The minimal polynomial of five Pauli strings on two qubits

Each site has a spin ½ with Pauli matrices X, Y, Z, and a string is a product of these. Without writing a matrix, find the lowest eigenvalue E₀ of
  (a) H = −Z₁ + X₂ + 2Z₁Z₂ + 2Y₁Z₂ + 2X₁Y₂
  (b) H = −2Z₁ − 3X₂ + 3Z₁Z₂ − Y₁Z₂ + 2X₁Y₂
  (c) H = Z₁ − 2X₂ + 2Z₁Z₂ − Y₁Z₂ − 2X₁Y₂
  (d) H = −Z₁ + X₂ − Z₁Z₂ − Y₁Z₂ + X₁Y₂

Bounds are rounded outwards (lower ones down, upper ones up). Percentages come from the rounded numbers as printed, and are rounded up.

(a) In H², only commuting pairs leave cross terms:
  2(−Z₁)(X₂) = −2Z₁X₂
  2(−Z₁)(2Z₁Z₂) = −4Z₂
  2(2Z₁Z₂)(2X₁Y₂) = 8Y₁X₂
  2(2Y₁Z₂)(2X₁Y₂) = −8Z₁X₂
Multiplying on,
  H² = 14 − 10Z₁X₂ − 4Z₂ + 8Y₁X₂
  H³ = −32Z₁ + 24X₂ + 48Z₁Z₂ + 48Y₁Z₂ + 64X₁Y₂
  H⁴ = 376 − 280Z₁X₂ − 112Z₂ + 224Y₁X₂

Try H⁴ = a + bH + cH² + dH³. Four of the coefficients require
  Z₁X₂: −10c = −280
  constant: a + 14c = 376
  Z₁: −b − 32d = 0
  X₂: b + 24d = 0
The only solution is a = −16, b = 0, c = 28, d = 0, and it fits every string. No lower degree works, so the eigenvalues are exactly the roots of x⁴ − 28x² + 16 = (x² − 6x + 4)(x² + 6x + 4). The factor x² + 6x + 4 first vanishes at −3 − √5 ≈ −5.24 and x² − 6x + 4 first vanishes at 3 − √5 ≈ 0.76. The lowest root is −3 − √5 ≈ −5.2361.

Dividing out that root leaves q(x) = x³ + (−3 − √5)x² + (−14 + 6√5)x + 12 − 4√5, with q(E₀) = −120 − 72√5, and the projector on the lowest level is
  q(H)/q(E₀) = (1/4)[1 + (√5/5)Z₁ − (1/3)X₂ − (2/3)Z₁Z₂ − (2/3)Y₁Z₂ − (2√5/5)X₁Y₂ − (√5/3)Z₁X₂ − (2√5/15)Z₂ + (4√5/15)Y₁X₂].
Its trace is 4·(1/4) = 1, the number of ground states, and each coefficient in the bracket is that string's mean over them. As a check, ⟨H⟩ = −√5/5 − 1/3 + 2·(−2/3) + 2·(−2/3) + 2·(−2√5/5) = −3 − √5.

(b) The cross terms are
  2(−2Z₁)(−3X₂) = 12Z₁X₂
  2(−2Z₁)(3Z₁Z₂) = −12Z₂
  2(3Z₁Z₂)(2X₁Y₂) = 12Y₁X₂
  2(−Y₁Z₂)(2X₁Y₂) = 4Z₁X₂
Multiplying on,
  H² = 27 + 16Z₁X₂ − 12Z₂ + 12Y₁X₂
  H³ = −138Z₁ − 113X₂ + 129Z₁Z₂ − 59Y₁Z₂ + 106X₁Y₂ − 24Y₁
  H⁴ = 1273 + 864Z₁X₂ − 648Z₂ + 648Y₁X₂

Try H⁴ = a + bH + cH² + dH³. Four of the coefficients require
  Z₁X₂: 16c = 864
  Y₁: −24d = 0
  constant: a + 27c = 1273
  Z₁: −2b − 138d = 0
The only solution is a = −185, b = 0, c = 54, d = 0, which fits every string and gives x⁴ − 54x² + 185. The largest x² is 27 + 4√34 ≈ 50.3238, so E₀ = −√(27 + 4√34).

For comparison, take the state (unnormalized, with Z = 1 on ↑):
  2|↑↑⟩ + 5|↑↓⟩ + 2i|↓↑⟩ on sites 1 and 2, with ⟨Z₁⟩ = 25/33, ⟨X₂⟩ = 20/33, ⟨X₁Y₂⟩ = −20/33, ⟨Y₁Z₂⟩ = 8/33, ⟨Z₁Z₂⟩ = −25/33
This gives ⟨H⟩ = −2·(25/33) − 3·(20/33) + 3·(−25/33) − 8/33 + 2·(−20/33) = −233/33 ≤ −7.0606. So −7.094 ≤ E₀ ≤ −7.0939, and that state misses at most 0.48% of E₀.

(c) The cross terms are
  2(Z₁)(−2X₂) = −4Z₁X₂
  2(Z₁)(2Z₁Z₂) = 4Z₂
  2(2Z₁Z₂)(−2X₁Y₂) = −8Y₁X₂
  2(−Y₁Z₂)(−2X₁Y₂) = −4Z₁X₂
Multiplying on,
  H² = 14 − 8Z₁X₂ + 4Z₂ − 8Y₁X₂
  H³ = 38Z₁ − 36X₂ + 48Z₁Z₂ − 30Y₁Z₂ − 52X₁Y₂ + 12Y₁
  H⁴ = 340 − 224Z₁X₂ + 112Z₂ − 224Y₁X₂

Try H⁴ = a + bH + cH² + dH³. Four of the coefficients require
  Z₁X₂: −8c = −224
  Y₁: 12d = 0
  constant: a + 14c = 340
  Z₁: b + 38d = 0
The only solution is a = −52, b = 0, c = 28, d = 0, which fits every string and gives x⁴ − 28x² + 52 = (x² − 26)(x² − 2). The factor x² − 26 first vanishes at −√26 ≈ −5.10 and x² − 2 first vanishes at −√2 ≈ −1.41. The lowest root is −√26 ≈ −5.0990.

Now q(x) = x³ − √26 x² − 2x + 2√26, with q(E₀) = −48√26, and
  q(H)/q(E₀) = (1/4)[1 − (3√26/26)Z₁ + (4√26/39)X₂ − (11√26/78)Z₁Z₂ + (7√26/78)Y₁Z₂ + (2√26/13)X₁Y₂ − (2/3)Z₁X₂ + (1/3)Z₂ − (2/3)Y₁X₂ − (√26/26)Y₁].
Its trace is 4·(1/4) = 1. As a check, ⟨H⟩ = −3√26/26 − 2·(4√26/39) + 2·(−11√26/78) − 7√26/78 − 2·(2√26/13) = −√26.

(d) The cross terms are
  2(−Z₁)(X₂) = −2Z₁X₂
  2(−Z₁)(−Z₁Z₂) = 2Z₂
  2(−Z₁Z₂)(X₁Y₂) = −2Y₁X₂
  2(−Y₁Z₂)(X₁Y₂) = 2Z₁X₂
Multiplying on,
  H² = 5 + 2Z₂ − 2Y₁X₂
  H³ = −7Z₁ + 5X₂ − 9Z₁Z₂ − 5Y₁Z₂ + 7X₁Y₂ − 4Y₁
  H⁴ = 33 + 20Z₂ − 20Y₁X₂

Try H⁴ = a + bH + cH² + dH³. Four of the coefficients require
  Z₂: 2c = 20
  Y₁: −4d = 0
  constant: a + 5c = 33
  Z₁: −b − 7d = 0
The only solution is a = −17, b = 0, c = 10, d = 0, which fits every string and gives x⁴ − 10x² + 17. The largest x² is 5 + 2√2 ≈ 7.8284, so E₀ = −√(5 + 2√2).

For comparison, take the state:
  7|↑↑⟩ − |↑↓⟩ + 2i|↓↑⟩ − 3i|↓↓⟩ on sites 1 and 2, with ⟨Z₁⟩ = 37/63, ⟨X₂⟩ = −26/63, ⟨X₁Y₂⟩ = −38/63, ⟨Y₁Z₂⟩ = 22/63, ⟨Z₁Z₂⟩ = 53/63
This gives ⟨H⟩ = −37/63 − 26/63 − 53/63 − 22/63 − 38/63 = −176/63 ≤ −2.7936. So −2.798 ≤ E₀ ≤ −2.7979, and that state misses at most 0.16% of E₀.